Exactly solvable pieces for the spin-1/2 Heisenberg model on the bilayer honeycomb lattice, J = (1, 1)

Spins 1/2 sit on the infinite bilayer honeycomb lattice. Its 2D cell has four sites (A1 to A4), and A2(−1,0) is A2 shifted by (−1,0) cells. Each cell's eight bonds form two symmetry classes:
class 1, J₁ = 1: A1–A2, A1–A2(−1,0), A1–A2(0,−1), A3–A4, A3–A4(1,0), A3–A4(0,1) (in a layer, making separate nets)
class 2, J₂ = 1: A1–A4, A2–A3 (rungs, making dimers)
H = Σ J Sᵢ·Sⱼ counts each bond once, with ħ = 1. Bound the ground-state energy per site, e.

Decimal bounds are rounded outwards (lower ones down, upper ones up). Gaps and percentages come from the printed numbers.

Let cₖ be the mean of ⟨S·S⟩ over class k. The classes have 3/2 and 1/2 bonds per site, so e = (3/2)c₁ + (1/2)c₂. An operator inequality on a small piece, averaged over its symmetry copies, constrains c₁ and c₂ in any state. Minimizing e under such constraints gives a lower bound. A piece's sites are numbered as listed, and a sum of spins shares its letter with its quantum number.

Single bonds allow −3/4 ≤ c₁, c₂ ≤ 1/4, so e ≥ −3/2, with the optimum c = (−3/4, −3/4).

Stars.
(a) On the four-arm star {A1, A2, A4, A2(−1,0), A2(0,−1)}, K = S₂+S₃+S₄+S₅ and T = S₁+K give S₁·K = (1/2)T(T+1) − (1/2)K(K+1) − 3/8, with minimum −3/2 at (K, T) = (2, 3/2) (next −1 at (1, 1/2), then 0 at (0, 1/2)). Its bonds 1–2, 1–4, 1–5 (class 1) and 1–3 (class 2) give 3c₁ + c₂ ≥ −3/2, which the last optimum's −3 violates.
By (a), e = (1/2)(3c₁ + c₂) ≥ −3/4, now at c = (−1/4, −3/4).

Complete multipartite pieces.
(b) On the square {A1, A3, A2, A4} (opposite corners first), K = S₁+S₂, L = S₃+S₄ and T = K+L give K·L = (1/2)T(T+1) − (1/2)L(L+1) − (1/2)K(K+1), with minimum −2 at (K, L, T) = (1, 1, 0) (next −1 at (1, 1, 1)). Its bonds 1–3, 2–4 (class 1) and 1–4, 2–3 (class 2) give 2c₁ + 2c₂ ≥ −2, which the last optimum's −2 just meets.
They gain nothing, as c = (−1/4, −3/4) still satisfies the one inequality kept for these pieces.

Trial states give upper bounds.
Put A2 and A4 down and A1 and A3 up in every cell. Then 6 of 6 and 2 of 2 bonds are antiparallel, so c = (−1/4, −1/4) and e ≤ −1/2 = −0.5.
On each antiparallel bond, with i up and j down, now apply exp(−2iθ SˣᵢSʸⱼ), and write s = sin θ, u = cos θ. These gates commute, and a partner of spin S shortens a site's mean spin by u^(2S). Summing 2S over a site's partners gives m = 4. With g = uᵐ⁻¹, a gated bond's ⟨S·S⟩ is multiplied by gᵢgⱼ + s(gᵢ + gⱼ):
  c₁ = −(1/4)u⁶ − (1/2)su³
  c₂ = −(1/4)u⁶ − (1/2)su³
At s = 0.27, c ≈ (−0.3197, −0.3197) and e ≤ −0.6394.
Or isolate the square {A1, A3, A2, A4}, repeated in every cell. Rotation-averaged ground states make all other bonds vanish. On {A1, A3, A2, A4}, the levels are those of (b). So e ≤ (−2)/4 = −1/2 = −0.5.

Each row keeps the pieces above it, except in the last column. Gaps run from the exact fractions above to the −0.6394 of the gated state, relative to its magnitude.
pieces added | inequalities kept for these pieces (the strongest for each left side) | e ≥ | gap | e ≥ from these and single bonds
single bonds | 4 | −1.5000 | 135% | −1.5000
stars | 4 | −0.7500 | 17% | −0.7500
complete multipartite pieces | 1 | −0.7500 | 17% | −1.2500
The last column also rests on:
  for complete multipartite pieces, e = c₁ + (1/4)(2c₁ + 2c₂) ≥ −3/4 − 1/2 = −5/4
Of the inequalities kept in all rows together, three aren't printed above, as no bound in the table needs them.

So −0.7500 ≤ e ≤ −0.6394. With e ≤ −0.6394, the inequalities above force −0.584 ≤ c₁ ≤ −0.176.

Varying J₂ alone also uses:
  3c₁ ≥ −5/4, from equal weights on the three-arm star {A1, A2, A2(−1,0), A2(0,−1)}
The bound is then a broken line:
J₂ | optimal c | e ≥
0 to 1 | (−5/12, −1/4) | −5/8 − (1/8)J₂
1 to 2 | (−1/4, −3/4) | −3/8 − (3/8)J₂